Forces and potentials from energy bounds for ¹A₁′, ³A₂″ and ³E′ in two electrons on six charges 1/3 (triangular prism, R = 5 bohr)

Two electrons move in the continuum around fixed point charges: a right triangular prism with every edge R has X(1), X(2) and X(3) at its base, and X(4), X(5) and X(6) above them in that order, where R = 5. In atomic units Ĥ = h₁ + h₂ + 1/r₁₂, with h = −∇²/2 − (1/3)/r_X(1) − (1/3)/r_X(2) − (1/3)/r_X(3) − (1/3)/r_X(4) − (1/3)/r_X(5) − (1/3)/r_X(6). Energies omit the Coulomb energy among the centres, 9·(1/9)/5 + 6·(1/9)/7.071 ≈ 0.294. The point group is D3h, with X(1) at (2.89, 0, −2.50) and the others placed by symmetry. In each of the sectors ¹A₁′ (totally symmetric), ³A₂″ (transforming like z) and ³E′ (transforming like x), the levels are E₀ ≤ E₁ ≤ …, with each multiplet counted once. What does an enclosure of E₀ prove about the exact state?

Bounds are rounded outwards (lower ones and ρ down, upper ones up), and the factor 2λ + 2c − s is rounded up. Relative widths come from the printed numbers.

Certified lower bounds on the levels of h include −0.4109 (1a₁′), −0.3216 (1a₂″), −0.3033 (1e′), −0.2079 (2a₁′), −0.1897 (2e′), −0.1608 (2a₂″), −0.1547 (3e′) and −0.1249 (3a₂″). Their sums bound the levels of Ĥ, as the repulsion is positive. Bazley's projection, 1/r₁₂ ≥ (Q r₁₂ Q)⁻¹ with Q spanned by the pairs of 35 orbitals, restores part of it:

sector | some low configurations without repulsion | Bazley's E₀ ≥ | Bazley's E₁ ≥
¹A₁′ | (1a₁′)² −0.8218, (1a₂″)² −0.6432, 1a₁′ 2a₁′ −0.6188 | −0.6193 | −0.5009
³A₂″ | 1a₁′ 1a₂″ −0.7325, 1a₁′ 2a₂″ −0.5717, 1a₁′ 3a₂″ −0.5358 | −0.5777 | −0.5009
³E′ | 1a₁′ 1e′ −0.7142, 1a₁′ 2e′ −0.6006, 1a₁′ 3e′ −0.5656 | −0.5583 | −0.5009

A normalized ψ of K correlated Gaussians has λ = ⟨Ĥ⟩ and r = (Ĥ − λ)ψ. Even with half its kinetic energy, h is certified to stay above −0.48. So with T the electrons' kinetic energy and any s > 0, Ĥ + c ≥ (T + s)/2 for c = 0.96 + s/2. Given ρ ≤ E₁ and μ ≥ ⟨r|(Ĥ + c)⁻¹|r⟩, the weighted Temple inequality bounds λ − E₀ by ε = μ(ρ + c)/(ρ − λ). Where Bazley's bound on E₀ is closer, ε is the distance to that. The part χ of ψ orthogonal to the exact state lies above ρ and has ⟨χ|Ĥ − E₀|χ⟩ ≤ ε, so ‖χ‖² ≤ b = ε/(ρ − λ) and ⟨χ|T|χ⟩ ≤ τ = 2ε + (2λ + 2c − s)b. By hydrogen's inequality ⟨χ|1/r|χ⟩ ≤ ‖χ‖‖∇χ‖, its 1/r₁₂ is at most √(bτ), and its Σ1/r over both electrons twice that. For an operator A ≥ 0, √⟨A⟩ obeys the triangle inequality, so the exact mean lies between the two values (√⟨ψ|A|ψ⟩ ± √⟨χ|A|χ⟩)², once the larger is divided by 1 − b. Each step is rounded outwards, with μ covering the rounding of λ, and each ± has one more unit in its last digit for the rounding of the root before it. Each Σ1/r is averaged over equivalent centres.

¹A₁′ has ρ = −0.501, s = 0.2 and c = 1.06. Some smaller bases give:

K | λ | μ | ε | b | τ | √(T in ψ) ± √τ | exact T
16 | −0.618016 | 0.000124 | 0.000593 | 0.00507 | 0.00469 | 0.3892 ± 0.0686 | [0.10, 0.22]
32 | −0.6180586 | 1.79×10⁻⁵ | 0.0000855 | 0.000731 | 0.000676 | 0.3893 ± 0.0261 | [0.131, 0.173]
64 | −0.6180642 | 2.48×10⁻⁶ | 0.0000119 | 0.000102 | 9.42×10⁻⁵ | 0.38931 ± 0.00972 | [0.144, 0.160]

At K = 128 (110 s), λ = −0.61806502 and μ = 3.51×10⁻⁷. Rounding up, ε = 0.00000168, b = 0.00000168/0.11706502 = 1.44×10⁻⁵, τ = 2·0.00000168 + 0.69·1.44×10⁻⁵ = 1.33×10⁻⁵ and √(bτ) = 1.39×10⁻⁵.

A | mean in ψ | its root ± √(bound in χ) | exact mean | relative width
T | 0.151565 | 0.38931 ± 0.00366 | [0.1487, 0.1545] | 3.8%
1/r₁₂ | 0.168395 | 0.41036 ± 0.00374 | [0.1653, 0.1715] | 3.7%
Σ1/r_X(1) | 0.469013 | 0.68485 ± 0.00529 | [0.461, 0.477] | 3.4%

³A₂″ has ρ = −0.501, s = 0.2 and c = 1.06. Some smaller bases give:

K | λ | μ | ε | b | τ | √(T in ψ) ± √τ | exact T
16 | −0.576565 | 0.000124 | 0.000918 | 0.0122 | 0.0113 | 0.444 ± 0.108 | [0.11, 0.31]
32 | −0.576607 | 2.17×10⁻⁵ | 0.000161 | 0.00213 | 0.00197 | 0.4438 ± 0.0445 | [0.159, 0.239]
64 | −0.5766144 | 2.74×10⁻⁶ | 0.0000203 | 0.000269 | 0.000248 | 0.4438 ± 0.0159 | [0.183, 0.212]

At K = 128 (110 s), λ = −0.57661527 and μ = 4.10×10⁻⁷. Rounding up, ε = 0.00000304, b = 0.00000304/0.07561527 = 4.03×10⁻⁵, τ = 2·0.00000304 + 0.77·4.03×10⁻⁵ = 3.72×10⁻⁵ and √(bτ) = 3.88×10⁻⁵.

A | mean in ψ | its root ± √(bound in χ) | exact mean | relative width
T | 0.196935 | 0.44377 ± 0.00611 | [0.191, 0.203] | 6.1%
1/r₁₂ | 0.142491 | 0.37748 ± 0.00624 | [0.1378, 0.1473] | 6.7%
Σ1/r_X(1) | 0.458021 | 0.67677 ± 0.00882 | [0.446, 0.471] | 5.5%

³E′ has ρ = −0.501, s = 0.2 and c = 1.06. Some smaller bases give:

K | λ | μ | ε | b | τ | √(T in ψ) ± √τ | exact T
16 | −0.55711 | 0.000318 | 0.00119 | 0.0213 | 0.0197 | 0.436 ± 0.142 | [0.08, 0.35]
32 | −0.557225 | 5.76×10⁻⁵ | 0.000573 | 0.0102 | 0.00941 | 0.4358 ± 0.0972 | [0.11, 0.29]
64 | −0.557244 | 1.21×10⁻⁵ | 0.000121 | 0.00216 | 0.00200 | 0.4358 ± 0.0449 | [0.152, 0.232]

At K = 128 (91 s), λ = −0.5572481 and μ = 1.89×10⁻⁶. Rounding up, ε = 0.0000188, b = 0.0000188/0.0562481 = 0.000335, τ = 2·0.0000188 + 0.81·0.000335 = 0.000309 and √(bτ) = 0.000322.

A | mean in ψ | its root ± √(bound in χ) | exact mean | relative width
T | 0.18991 | 0.4358 ± 0.0177 | [0.174, 0.206] | 17%
1/r₁₂ | 0.14213 | 0.3770 ± 0.0181 | [0.128, 0.157] | 20%
Σ1/r_X(1) | 0.44465 | 0.6668 ± 0.0255 | [0.411, 0.480] | 16%

The total energy E is E₀ ∈ [λ − ε, λ] plus the centres' own [0.2942, 0.2943]. The virial theorem gives the force on a uniform stretch, −R dE/dR = E + ⟨T⟩:

state | E | E + ⟨T⟩ | dE/dR | the frame tends to
¹A₁′ | [−0.3239, −0.3237] | [−0.1752, −0.1692] | [0.0338, 0.0351] | shrink
³A₂″ | [−0.2825, −0.2823] | [−0.0915, −0.0793] | [0.0158, 0.0183] | shrink
³E′ | [−0.2631, −0.2629] | [−0.0891, −0.0569] | [0.0113, 0.0179] | shrink

The exact means are ordered (with overlapping ones in braces) as follows.
T: ¹A₁′ < {³E′, ³A₂″}
1/r₁₂: {³E′, ³A₂″} < ¹A₁′
Σ1/r_X(1): {³E′, ³A₂″, ¹A₁′}